A particle in a polyiamond of 31 triangles

·· ▲A ▼B ·· ▼C ▲D ·· ▲E ·· ··
▲F ▼G ▲H ▼I ▲J ▼K ▲L ▼M ▲N ▼O
▼P ▲Q ▼R ▲S ▼T ▲U ▼V ▲W ▼X ▲Y
▲Z ▼a ▲b ▼c ▲d ▼e ·· ·· ·· ··

These equilateral triangles of side 1 are joined along their common edges. Bound the lowest eigenvalue λ₁ of the continuum −∇² with hard walls. Which corners limit the accuracy?

Bounds are rounded outwards (lower ones down, upper ones up), and the tabulated levels μ are rounded down. Gaps come from the printed bounds.

The area is 31√3/4, so Faber–Krahn gives λ₁ ≥ 1.353. Along the three lattice directions, chord lengths ℓ are at most (5, 4, 4) in S; (5, 4, 3) in G, H, J, K, L, M, R, T, U and V; (4, 4, 3) in c and d. Each chord costs at least π²/ℓ², |∇ψ|² is 2/3 of the three squared derivatives' sum, and no triangle, listed or not, has a smaller Σ1/ℓ² than the first, so λ₁ ≥ (2π²/3)(1/25 + 1/16 + 1/16) ≥ 1.085.

Crouzeix–Raviart functions are linear on each triangle and match only at edge midpoints. Their lowest level μ obeys μu = 16u − 4s, where s sums u over the other edges of an edge's two triangles. By Collatz–Wielandt, the largest s/u for any positive u on the 36 inner edges bounds μ from below:

edge | u | s | s/u ≤
AB | 7 | 24 | 3.429
AG | 24 | 7 + 26 + 50 = 83 | 3.459
CD | 13 | 46 | 3.539
DK | 46 | 13 + 77 + 72 = 162 | 3.522
EM | 27 | 59 + 37 = 96 | 3.556
FG | 26 | 24 + 18 + 50 = 92 | 3.539
FP | 18 | 26 + 38 = 64 | 3.556
GH | 50 | 24 + 26 + 53 + 74 = 177 | 3.540
HI | 53 | 50 + 74 + 63 = 187 | 3.529
HR | 74 | 50 + 53 + 70 + 90 = 263 | 3.555
IJ | 63 | 53 + 77 + 93 = 223 | 3.540
JK | 77 | 46 + 63 + 93 + 72 = 274 | 3.559
JT | 93 | 63 + 77 + 99 + 91 = 330 | 3.549
KL | 72 | 46 + 77 + 59 + 72 = 254 | 3.528
LM | 59 | 27 + 72 + 72 + 37 = 208 | 3.526
LV | 72 | 72 + 59 + 76 + 49 = 256 | 3.556
MN | 37 | 27 + 59 + 18 + 27 = 131 | 3.541
NO | 18 | 37 + 27 = 64 | 3.556
NX | 27 | 37 + 18 + 26 + 15 = 96 | 3.556
PQ | 38 | 18 + 70 + 46 = 134 | 3.527
QR | 70 | 74 + 38 + 46 + 90 = 248 | 3.543
Qa | 46 | 38 + 70 + 22 + 32 = 162 | 3.522
RS | 90 | 74 + 70 + 99 + 77 = 320 | 3.556
ST | 99 | 93 + 90 + 77 + 91 = 351 | 3.546
Sc | 77 | 90 + 99 + 43 + 42 = 274 | 3.559
TU | 91 | 93 + 99 + 76 + 55 = 323 | 3.550
UV | 76 | 72 + 91 + 55 + 49 = 267 | 3.514
Ue | 55 | 91 + 76 + 28 = 195 | 3.546
VW | 49 | 72 + 76 + 26 = 174 | 3.552
WX | 26 | 27 + 49 + 15 = 91 | 3.500
XY | 15 | 27 + 26 = 53 | 3.534
Za | 22 | 46 + 32 = 78 | 3.546
ab | 32 | 46 + 22 + 43 = 111 | 3.469
bc | 43 | 77 + 32 + 42 = 151 | 3.512
cd | 42 | 77 + 43 + 28 = 148 | 3.524
de | 28 | 55 + 42 = 97 | 3.465

So μ ≥ 16 − 4×274/77 = 136/77, from JK and Sc. Liu's bound 1/λ₁ ≤ 1/μ + (0.1893h)² allows for what such functions miss on triangles of side h. With h = 1 it gives λ₁ ≥ 1.661. From above, take a continuous piecewise linear ψ with these values on the lattice with h = 1/2, where dots lie on the wall:

         ·   ·   ·   ·   ·       ·
       ·   1   ·   ·   1   ·   ·   ·
     ·   3   ·   ·   ·   4   ·   2   ·   ·   ·
   ·   5   8  10  10  10   8   5   3   1   ·
 ·   4  10  15  17  17  13   9   5   3   ·
   ·   7  14  18  19  16  10   5   3   1   ·
     ·   9  14  16  14   9   ·   ·   ·   ·   ·
   ·   3   7   9   9   6   ·
 ·   ·   ·   ·   ·   ·   ·

With Σψ² = 4109 and Σψψ′ = 10656 over neighbouring pairs, λ₁ ≤ 32(12327 − 10656)/(12327 + 10656) ≤ 2.327. On finer meshes, the same two methods give:

h | edges | μ | lower | upper | gap/upper | time
1/2 | 165 | 2.0285 | 1.992 | 2.316 | 14% | 10 ms
1/4 | 702 | 2.10086 | 2.091 | 2.204 | 5.1% | 30 ms
1/8 | 2892 | 2.128 | 2.125 | 2.168 | 2.0% | 70 ms
1/16 | 11736 | 2.139 | 2.138 | 2.155 | 0.79% | 0.7 s (also bounding λ₂ to λ₅)

The finest mesh also proves λ₂ ≥ ρ = 3.72. For a normalized trial state u of energy Λ < ρ and a field σ with div σ = −Λu, let η² = ∫|σ − ∇u|². Lehmann–Goerisch gives 1/λ₁ ≤ 1/Λ + ρη²/(Λ²(ρ − Λ)).

degree | triangles | η² | lower | upper Λ | gap/upper | time
2 | 124 | 0.028 | 2.101 | 2.167 | 3.0% | 20 ms
4 | 124 | 0.0070 | 2.134 | 2.151 | 0.79% | 30 ms
2 | 264, graded | 0.00412 | 2.1402 | 2.1500 | 0.46% | 20 ms
4 | 404, graded | 3.35×10⁻⁵ | 2.146235 | 2.1463151 | 0.0037% | 60 ms

At a corner of angle θ, ψ grows as r to the power 180°/θ. With degree 4 and no grading, the small triangles that touch singular corners hold these shares of η²:

corner shared by | angle | exponent | share
CDIJK | 300° | 3/5 | 35.8%
DEKLM | 300° | 3/5 | 26.5%
ABGHI | 300° | 3/5 | 22.7%
UVWe | 240° | 3/4 | 8.6%
PQZa | 240° | 3/4 | 4.7%
EMNO | 240° | 3/4 | 0.8%
NOXY | 240° | 3/4 | 0.5%
the other four together | – | – | 0.1%

The rest of the mesh holds 0.3%.